Casimir bounds for Mn₁₅ as a triangle between two hexagons

All 15 sites are Mn³⁺ (s = 2). H = Σ J Sᵢ·Sⱼ over 24 bonds (model values, cm⁻¹):
J = 20 on 1–6, 2–3, 2–13, 4–5, 4–14, 6–15, 7–12, 8–9, 8–13, 10–11, 10–14, 12–15
J = 12 on 1–2, 3–4, 5–6, 7–8, 9–10, 11–12
J = −4 on 1–3, 1–5, 3–5, 7–9, 7–11, 9–11
Bound E₀, the lowest of its 3.1×10¹⁰ energies, by splitting H into solvable pieces.

Bounds, including those in the coupled state's steps, are rounded outwards (lower ones down, upper ones up). Gaps, the slack and its shares come from the printed numbers.

If H is a sum of pieces, E₀ is at least the sum of their lowest eigenvalues. S(A) sums the spins on the sites A, so S(A)² = Σ s(s+1) + 2Σ Sᵢ·Sⱼ. Two such spins of sizes a and b, coupled to c (written a ⊗ b → c), have S(A)·S(B) = [c(c+1) − a(a+1) − b(b+1)]/2. Images are under the 6 symmetries generated by (1 3 5)(2 4 6)(7 9 11)(8 10 12)(13 14 15) and (1 7)(2 8)(3 9)(4 10)(5 11)(6 12).

Minimizing each bond, E₀ ≥ −6×12×2×(2 + 1) − 6×4×2×2 − 12×20×2×(2 + 1) = −1968. That would need S₂·S(1,3,13) = −3×6 = −18, below its minimum −14.

A star is a site with some of its neighbours. A linear program shares the couplings among stars:
  12 S₂·S(1,3,13) ≥ −12×2×(6 + 1) = −168 [6 images]
  8 S₂·S(3,13) ≥ −8×2×(4 + 1) = −80; likewise S₄·S(5,14), S₆·S(1,15), S₈·S(9,13), S₁₀·S(11,14) and S₁₂·S(7,15)
  −4 S₁·S₃ ≥ −4×2×2 = −16; likewise S₁·S₅, S₃·S₅, S₇·S₉, S₇·S₁₁ and S₉·S₁₁
Pairs in several pieces get their full J: 12 + 8 = 20 on 1–6, 2–13 (and pairs equivalent by symmetry). So E₀ ≥ −6×168 − 6×80 − 6×16 = −1584. Triangles such as S(1,2,3)² gain nothing. Bicliques such as S(1,3)·S(2,5) gain nothing.

Any state's mean energy bounds E₀ from above. A collinear state with 2, 4, 6, 8, 10, 12 down satisfies every bond and gives −12×80 − 6×48 − 6×16 = −1344. In a coupled state Sᵢ acts as gᵢS(A) (projection theorem), with g = 1 at first. Joining A to B adds the energy K times the product S(A)·S(B), where K = Σ J gᵢgⱼ over the bonds between them:
  Align S(1,3,13) to 6: g = 1/3, inner bonds −4×4 = −16.
  Align S(4,6) to 4: g = 1/2.
  Align S(7,15) to 4: g = 1/2.
  Align S(9,11,14) to 6: g = 1/3, inner bonds −4×4 = −16.
  S(1,3,13) with S₂, 6 ⊗ 2 → 4: product (20 − 42 − 6)/2 = −14, K = 12×(1/3) + 2×20×(1/3) = 52/3, energy −728/3; g scales by (42 − 14)/20 = 7/5 and −2/5.
  S(9,11,14) with S₁₀, 6 ⊗ 2 → 4: product (20 − 42 − 6)/2 = −14, K = 12×(1/3) + 2×20×(1/3) = 52/3, energy −728/3; g scales by (42 − 14)/20 = 7/5 and −2/5.
  S(7,15) with S(9,10,11,14), 4 ⊗ 4 → 8: product (72 − 20 − 20)/2 = 16, K = −2×4×(7/15)×(1/2) = −28/15, energy −448/15; g scales by 1/2 and 1/2.
  S(7,9,10,11,14,15) with S₁₂, 8 ⊗ 2 → 6: product (42 − 72 − 6)/2 = −18, K = 2×20×(1/4) + 12×(7/30) = 12.8, energy −230.4; g scales by (72 − 18)/42 = 9/7 and −2/7.
  S(1,2,3,13) with S(7,9,10,11,12,14,15), 4 ⊗ 6 → 10: product (110 − 20 − 42)/2 = 24, K = 0, energy 0; g scales by (20 + 24)/110 = 2/5 and 3/5.
  S(1,2,3,7,9…15) with S₈, 10 ⊗ 2 → 8: product (72 − 110 − 6)/2 = −22, K = 12×(27/140) + 20×(9/50) + 20×(14/75) = 1013/105, energy < −212.2; g scales by (110 − 22)/72 = 11/9 and −2/9.
  S(1,2,3,7…15) with S₅, 8 ⊗ 2 → 10: product (110 − 72 − 6)/2 = 16, K = −2×4×(154/675) = −1232/675, energy < −29.2; g scales by (72 + 16)/110 = 4/5 and 1/5.
  S(1,2,3,5,7…15) with S(4,6), 10 ⊗ 4 → 6: product (42 − 110 − 20)/2 = −44, K = 20×(616/3375)×(1/2) + 12×(616/3375)×(1/2) + 20×(1/5)×(1/2) + 12×(1/5)×(1/2) + 20×(22/125)×(1/2) + 20×(33/175)×(1/2) > 9.766, energy < −429.7.
So E₀ ≤ −2×16 − 2×728/3 − 448/15 − 230.4 − 212.2 − 29.2 − 429.7 = −1448.7, with S = 6.

method | certified E₀ | relative gap to −1516.6
24 bonds | ≥ −1968.0 | 30%
+ 93 stars | ≥ −1584.0 | 4.4%
+ 8 triangles | ≥ −1584.0 | 4.4%
+ 6 bicliques | ≥ −1584.0 | 4.4%
+ mixtures of S(A)², S(B)², S(A)·S(B) on pairs, ≤ 6 connected sites, stars or bicliques (0.3 s) | ≥ −1584.0 | 4.4%
SDP, ⟨O†O⟩ ≥ 0 for O linear in the spins (19 moments, <0.1 s) | ≥ −2016.1 | 33%
SDP, O quadratic (962 moments, 4 s) | ≥ −1520.4 | 0.25%
collinear | ≤ −1344.0 | 11%
coupled | ≤ −1448.7 | 4.5%
matrix-product state (80 multiplets kept, S = 6, 6 s) | ≤ −1516.6 | 0

Uncertified ⟨Sᵢ·Sⱼ⟩, averaged over images, in the matrix-product state (coupled state in brackets): −4.23 (−4.37) on 1–2, 3.81 (3.79) on 1–3, −4.72 (−4.37) on 1–6, −4.62 (−4.33) on 2–13. The last split's slack, −1516.6 + 1584 = 67.4, divides among its pieces by how far their means in that state (from unrounded correlations) exceed their minima:
piece | mean | minimum | share with images
8 S₂·S(3,13) | −74.7 | −80 | 47%
12 S₂·S(1,3,13) | −162.8 | −168 | 46%
−4 S₁·S₃ | −15.25 | −16 | 7%